Extending a lower bound as orbitals are added: one Na–Be σ bond and three empty orbitals of NaBe⁺ at 2.37 Å

NaBe⁺, with its nuclei 2.37 Å apart along z. We keep 2 electrons in 5 localized RHF/cc-pVTZ orbitals, and freeze the other 12. Filled in the mean field: 1 = σ(Na–Be). Empty: 2 = pz(Be), 3 = px(Be), 4 = py(Be), 5 = σ*(Na–Be).

Let a_p and b_p remove an up and a down electron from orbital p, and E_pq = a_p†a_q + b_p†b_q. Then H = Σ h_pq E_pq + ½ Σ (pq|rs) (E_pq E_rs − δ_qr E_ps) is defined by these rounded integrals, with h_pq = h_qp and (pq|rs) = (qp|rs) = (rs|pq). Any others are set to zero. That can drop small repulsion integrals, apart from their mean field, which we add to h. With that and the rounding, this H is only a model of the active space. Energies are in millihartree.
h11 = −894, h22 = −716, h33 = −709, h44 = −709, h55 = −425, h12 = 31, h15 = 58, h25 = 16
(11|11) = 363, (11|22) = 342, (11|33) = 349, (11|44) = 349, (11|55) = 218, (22|22) = 386, (22|33) = 339, (22|44) = 339, (22|55) = 199, (33|33) = 379, (33|44) = 338, (33|55) = 206, (44|44) = 379, (44|55) = 206, (55|55) = 175
(12|12) = 70, (13|13) = 71, (14|14) = 71, (15|15) = 27, (23|23) = 22, (24|24) = 22, (25|25) = 8, (34|34) = 20, (35|35) = 10, (45|45) = 10
(11|12) = −31, (11|15) = −58, (11|25) = 9, (22|12) = 20, (22|15) = −58, (22|25) = 4, (33|15) = −60, (33|25) = 5, (44|15) = −60, (44|25) = 5, (55|12) = −24, (55|15) = −14
(12|15) = 2, (12|25) = −12, (13|23) = 10, (13|35) = −18, (14|24) = 10, (14|45) = −18, (15|25) = −7, (23|35) = −2, (24|45) = −2

We have numbered the empty orbitals roughly in order of falling occupation, from a preliminary diagonalization of the whole active space. We begin with orbitals 1 to 3, dropping every term of H that has another, and then bring back the others one at a time. H, E₀, the operators and the sums over orbitals always refer to the orbitals kept so far.

E₀ is the lowest energy of this finite-basis H for 2 electrons with total spin 0. ⟨H⟩ is linear in the moments γ_pq = ⟨E_pq⟩ and Γ(pq|rs) = ⟨E_pq E_rs⟩ − δ_qr γ_ps, the spin-free one- and two-electron reduced density matrices (RDMs). As H is real, we can take the state to be real, with γ_pq = γ_qp and Γ(pq|rs) = Γ(rs|pq) = Γ(qp|sr). Minimizing ⟨H⟩ over all values of the moments that meet a chosen set of necessary conditions is a semidefinite program, and gives a lower bound (the variational 2-RDM method, or bootstrap).

Our operators are the excitations E_pq, the triplet excitations M_pq = √6 b_p†a_q, the singlet pairs S_pq = b_q a_p + b_p a_q, the triplet pairs T_pq = √6 a_q a_p, the hole pairs S† and T†, and c_p = √2 a_p and c†. The square roots only clear fractions. Averaging a state over all directions of its spin leaves γ and Γ unchanged, so we always do so, for trial states too. Then γ and Γ determine the averages of our operators' products. Normal ordering gives
⟨M_pq†M_rs⟩ = 3δ_pr γ_qs − Γ(qp|rs) − 2Γ(qs|rp)
⟨S_pq†S_rs⟩ = Γ(pr|qs) + Γ(ps|qr)

The N-representability conditions that we impose are:
- Sum rules, two for the number of electrons and one for the total spin: Σ γ_pp = 2, Σ_r Γ(pq|rr) = γ_pq and Σ_r Γ(pr|rq) = γ_pq.
- Box bounds: 0 ≤ γ_pp ≤ 2, 0 ≤ Γ(pp|qq) ≤ 4, and any other γ is within ±1 and Γ within ±2.
- ⟨A†A⟩ ≥ 0 for each single operator A above.
- The square O†O has ⟨O†O⟩ ≥ 0 for every real combination O of the operators in a chosen basis, so that their moment matrix ⟨A†B⟩ is positive semidefinite. It has a block for each type of operator, and the constant 1 counts as type E. Complete blocks give the P (S, T), Q (S†, T†) and G (E, M) conditions. With only two electrons, P alone would already be exact.

This H is small enough to diagonalize, so we do that first. To make a trial state, we take the main kets of the exact lowest state, and optimize and round their amplitudes. This trial state, which we don't normalize, gives an upper bound. In its kets, pq creates the singlet pair a_p†b_q† + a_q†b_p†, and pp creates a_p†b_p†.
ψ = 200|11⟩ − 35|22⟩ − 33|33⟩ + 8|12⟩
Its energy is U ≈ −1449.042, and its correlation energy, counted from its first ket, is 24. The orbitals hold 1.89, 0.06 and 0.05 electrons. By the gap we mean U minus the lower bound, and by a gain or loss a rise or fall of the lower bound. We also solve with complete blocks beforehand, and use that bound and E₀ to judge our progress and decide when to stop.

We start with the operators that come nearest to annihilating ψ, those whose ⟨A†A⟩ in ψ is under 0.3 times its average over all states with this number and spin:
Block E: all but the constant, E11, E21 and E31
Block M: all but M21 and M31
Block S: all but S11
Block S†: S11†, S12†, S13†
Block T†: T12†, T13†
Block c: c2, c3
Block c†: c1†
The bound is then −1707.0.

At each step we look for single operators or small groups that would rule out the current minimizer, and shortlist them, mainly by cheap estimates that use ψ. We try each candidate by solving again, and keep the one that raises the bound most per operator. Those that we show or work through are picked afterwards: the winner, and a sample that favours large gains and violations. Choices are made before rounding, and ties or very near ties are broken arbitrarily. Gains, losses and computed bounds follow from the rounded gaps, so a very small gain or loss shows as zero. Moments, matrix entries, weights and other diagnostics are each rounded from unrounded values, so they can disagree in the last digits, or show as zero when small. Numbers are computed in floating point unless they are called proved. Proved bounds are rounded outwards, and the windows between them come from the printed numbers, as do percentages. By the minimizer we mean the optimal moments, taken near their analytic centre if they aren't unique.

The dual solution is a certificate: it writes ⟨H⟩ as the bound plus nonnegative terms, such as weighted squares. A term's slack is its value in ψ, so the slacks add up to the gap and show where the bound, or ψ, falls short. In a tight certificate, an operator's square can therefore have a large weight only if the operator nearly annihilates ψ. A certificate's split into squares isn't unique, so squares that we quote in different places can come from different splits.

Step 1. The gap is 258.0. We try 8 candidates, and show 7.
Slack in each block or other part of the certificate, leaving out any that rounds to zero: box bounds 239, single operators 8, E 2, M 3, S 3, S† 1, T† 1, c 1.
Terms with most slack, taking at most one from each block: 71(2 + Γ(13|13)) has 120; 70(2 + Γ(12|12)) has 117.
(a) The minimizer has Γ(13|13) = −2 (−0.31 in ψ; coefficient 71 in ⟨H⟩, counting every term with this moment), γ11 = 2, γ33 = 0, Γ(11|33) = 0 and Γ(13|31) = 0. For O = M13 − 0.6 M31,
⟨O†O⟩ = [3γ33 − 2Γ(11|33) − Γ(13|31)] + 0.36[3γ11 − 2Γ(11|33) − Γ(13|31)] + 3.6Γ(13|13) = 0.00 + 2.16 − 7.20 = −5.04, against 1.1 in ψ.
Adding M31 would constrain Γ(13|13), whose box-bound term has slack 120. It gains 129.3.
(b) The minimizer has Γ(12|12) = −2 (−0.33 in ψ; coefficient 70 in ⟨H⟩), Γ(11|11) = 2 and Γ(22|22) = 0. For O = S22 + 0.6 S11,
⟨O†O⟩ = 2Γ(22|22) + 0.72Γ(11|11) + 2.4Γ(12|12) = 0.00 + 1.44 − 4.80 = −3.36, against 0.68 in ψ.
Adding S11 would constrain Γ(13|13) and Γ(12|12), whose box-bound terms have slack 120 + 117 = 237. It gains 258.0.
Gains from other candidates: E21 → 115.7; E31 → 120.8; M21 → 126.8; S22† → 126.4; S22† and S33† → 255.2.
We keep S11, which takes a singlet pair from σ(Na–Be). To see why S22 and S11 go together, note that S22|22⟩ = S11|11⟩. These kets have amplitudes −35 and 200 in ψ, so they cancel in S22 + 0.17 S11. Its square averages to 0.0001 in ψ, against 0.12 for S22 alone. The new certificate has S11 in the square of S33 + 0.99 S22 + 0.34 S11, with weight 52, and its cross terms with S11 supply all of the coefficient 71 of Γ(13|13) in ⟨H⟩.

With 1 operator added, the gap is 0.002. We stop here, and accept this gap against the 0.002 that complete blocks would leave. We try removing each operator in turn, and drop 21 that add little. We keep these, with a gap of 0.002:
Block M: M11, M12
Block S: all but S13 and S23

The sum-of-squares certificate for the conditions that we chose, rounded to rational numbers and verified in exact arithmetic, proves E₀ ≥ −1449.045.

With the trial state, we have proved −1449.045 ≤ E₀ ≤ −1449.041, a window of 0.004, or 0.017% of ψ's correlation energy. Our earlier diagonalization gave E₀ ≈ −1449.044, so the lower bound is off by 0.001 and the upper by 0.003.

Now bring back orbital 4, py(Be). That can lower E₀, so the last lower bound need not hold.

As before, we first diagonalize H, solve with complete blocks, and make a trial state:
ψ = 20|11⟩ − 3|22⟩ − 3|33⟩ − 3|44⟩ + |12⟩
Its energy is U ≈ −1458.396, and its correlation energy, counted from its first ket, is 33. The orbitals hold 1.87, 0.05, 0.04 and 0.04 electrons.

With the basis that we have, the bound is −1715.0.

No operator in the basis acts on the new orbital yet. So for as long as box bounds account for over 30% of the gap, we try whole classes of operators that do, and keep the class that gains most per operator if it closes at least a fifth of the gap. The gap is 256.6.
Slack by part: box bounds 250, single operators 7.
The off-diagonal moments that lower the minimizer's energy most, relative to ψ, are Γ(14|14) = −2 (−0.28 in ψ; coefficient 71 in ⟨H⟩), Γ(24|24) = −2 (0.04 in ψ; coefficient 22 in ⟨H⟩) and Γ(34|34) = −2 (0.04 in ψ; coefficient 20 in ⟨H⟩).
add | gain
E14, E24, E34 | 0.0
E14, E24, E34, E41, E42, E43, E44 | 240.2
E41, E42, E43 | 0.0
M14, M24, M34 | 0.0
M14, M24, M34, M41, M42, M43, M44 | 252.0
M41, M42, M43 | 0.0
S14, S24, S34, S44 | 256.5
S14†, S24†, S34†, S44† | 0.0
T14, T24, T34 | 0.0
T14†, T24†, T34† | 0.0
We keep S14, S24, S34 and S44.

With 4 operators added, the gap is 0.140. We stop here, and accept this gap against the 0.140 that complete blocks would leave. We try removing each operator in turn, and drop S14, S24 and S34, which add little. The gap is then 0.140.

The sum-of-squares certificate for the conditions that we chose, rounded to rational numbers and verified in exact arithmetic, proves E₀ ≥ −1458.537.

With the trial state, we have proved −1458.537 ≤ E₀ ≤ −1458.396, a window of 0.141, or 0.43% of ψ's correlation energy. Our earlier diagonalization gave E₀ ≈ −1458.5367, so the lower bound is off by 0.0003 and the upper by 0.1407.

Now bring back orbital 5, σ*(Na–Be).

As before, we first diagonalize H, solve with complete blocks, and make a trial state:
ψ = 50|11⟩ − 8|22⟩ − 8|33⟩ − 8|44⟩ + 2|12⟩ − |55⟩
Its energy is U ≈ −1459.031, and its correlation energy, counted from its first ket, is 34. The orbitals hold 1.85, 0.05, 0.05, 0.05 and 0.00 electrons.

With the basis that we have, the bound is −2423.

The gap is 964.
Off the diagonal, the energy is lowered most by Γ(15|33) = 2 (0.00 in ψ; coefficient −120 in ⟨H⟩), Γ(15|44) = 2 (0.00 in ψ; coefficient −120 in ⟨H⟩), Γ(15|22) = 1 (0.00 in ψ; coefficient −116 in ⟨H⟩) and Γ(12|55) = 2 (0.00 in ψ; coefficient −48 in ⟨H⟩).
add | gain
E15, E25, E35, E45 | 68
E15, E25, E35, E45, E51, E52, E53, E54, E55 | 487
E51, E52, E53, E54 | 52
M15, M25, M35, M45 | 288
M15, M25, M35, M45, M51, M52, M53, M54, M55 | 778
M51, M52, M53, M54 | 173
S15, S25, S35, S45, S55 | 837
S15†, S25†, S35†, S45†, S55† | 239
T15, T25, T35, T45 | 0
T15†, T25†, T35†, T45† | 0
We keep S15, S25, S35, S45 and S55.

The gap is 126.8.
Terms with most slack: 40(1 − γ15) has 40; 38(1 + γ25) has 38.
add | gain
E15, E25, E35, E45 | 27.6
E15, E25, E35, E45, E51, E52, E53, E54, E55 | 95.9
E51, E52, E53, E54 | 22.1
M15, M25, M35, M45 | 109.9
M15, M25, M35, M45, M51, M52, M53, M54, M55 | 126.3
M51, M52, M53, M54 | 21.6
S15†, S25†, S35†, S45†, S55† | 26.5
T15, T25, T35, T45 | 28.0
T15†, T25†, T35†, T45† | 14.4
We keep M15, M25, M35 and M45.

The gap is 16.89.
Terms with most slack: 8.0(2 + Γ(12|25)) has 16.0.
add | gain
E15, E25, E35, E45 | 0.00
E15, E25, E35, E45, E51, E52, E53, E54, E55 | 0.06
E51, E52, E53, E54 | 0.00
M51, M52, M53, M54 | 16.12
M51, M52, M53, M54, M55 | 16.36
S15†, S25†, S35†, S45†, S55† | 0.00
T15, T25, T35, T45 | 0.04
T15†, T25†, T35†, T45† | 0.00
We keep M51, M52, M53 and M54.

With 13 operators added, the gap is 0.766. We stop here, and accept this gap against the 0.362 that complete blocks would leave. We try removing each operator in turn, and drop M35, M45, M53, M54, S35 and S45, which add little. The gap is then 0.766.

The sum-of-squares certificate for the conditions that we chose, rounded to rational numbers and verified in exact arithmetic, proves E₀ ≥ −1459.798. These are some of its main squares:
weight | operator | slack
105 | S44 + 0.17 S11 − 0.09 S15 + 0.05 S22 + … | 0.01
105 | S33 + 0.16 S11 − 0.08 S15 + 0.05 S22 + … | 0.01
88 | S22 + 0.19 S55 + 0.18 S11 + 0.1 S15 + … | 0.08
53 | S12 + 0.45 S15 − 0.04 S11 + … | 0.001
47 | M11 + 0.31 M12 + 0.13 M52 + … | 0.19
Note that S44|44⟩ = S11|11⟩. These kets have amplitudes −8 and 50 in ψ, so they cancel in S44 + 0.16 S11. Its square averages to 0 in ψ, against 0.095 for S44 alone.
Note that S33|33⟩ = S11|11⟩. These kets have amplitudes −8 and 50 in ψ, so they cancel in S33 + 0.16 S11. Its square averages to 0 in ψ, against 0.095 for S33 alone.
Note that S22|22⟩ = S11|11⟩. These kets have amplitudes −8 and 50 in ψ, so they cancel in S22 + 0.16 S11. Its square averages to 0 in ψ, against 0.095 for S22 alone.

With the trial state, we have proved −1459.798 ≤ E₀ ≤ −1459.031, a window of 0.767, or 2.3% of ψ's correlation energy. Our earlier diagonalization gave E₀ ≈ −1459.393, so the lower bound is off by 0.405 and the upper by 0.362.

Here is a summary, with the gaps that complete blocks would leave, alone and with the T1 and T2 conditions (⟨O†O + OO†⟩ ≥ 0 for every cubic O):
orbitals | operators kept | gap | with P, Q and G | with T1 and T2 too
3 | 6 | 0.002 | 0.002 | 0.002
4 | 7 | 0.140 | 0.140 | 0.140
5 | 14 | 0.766 | 0.362 | 0.362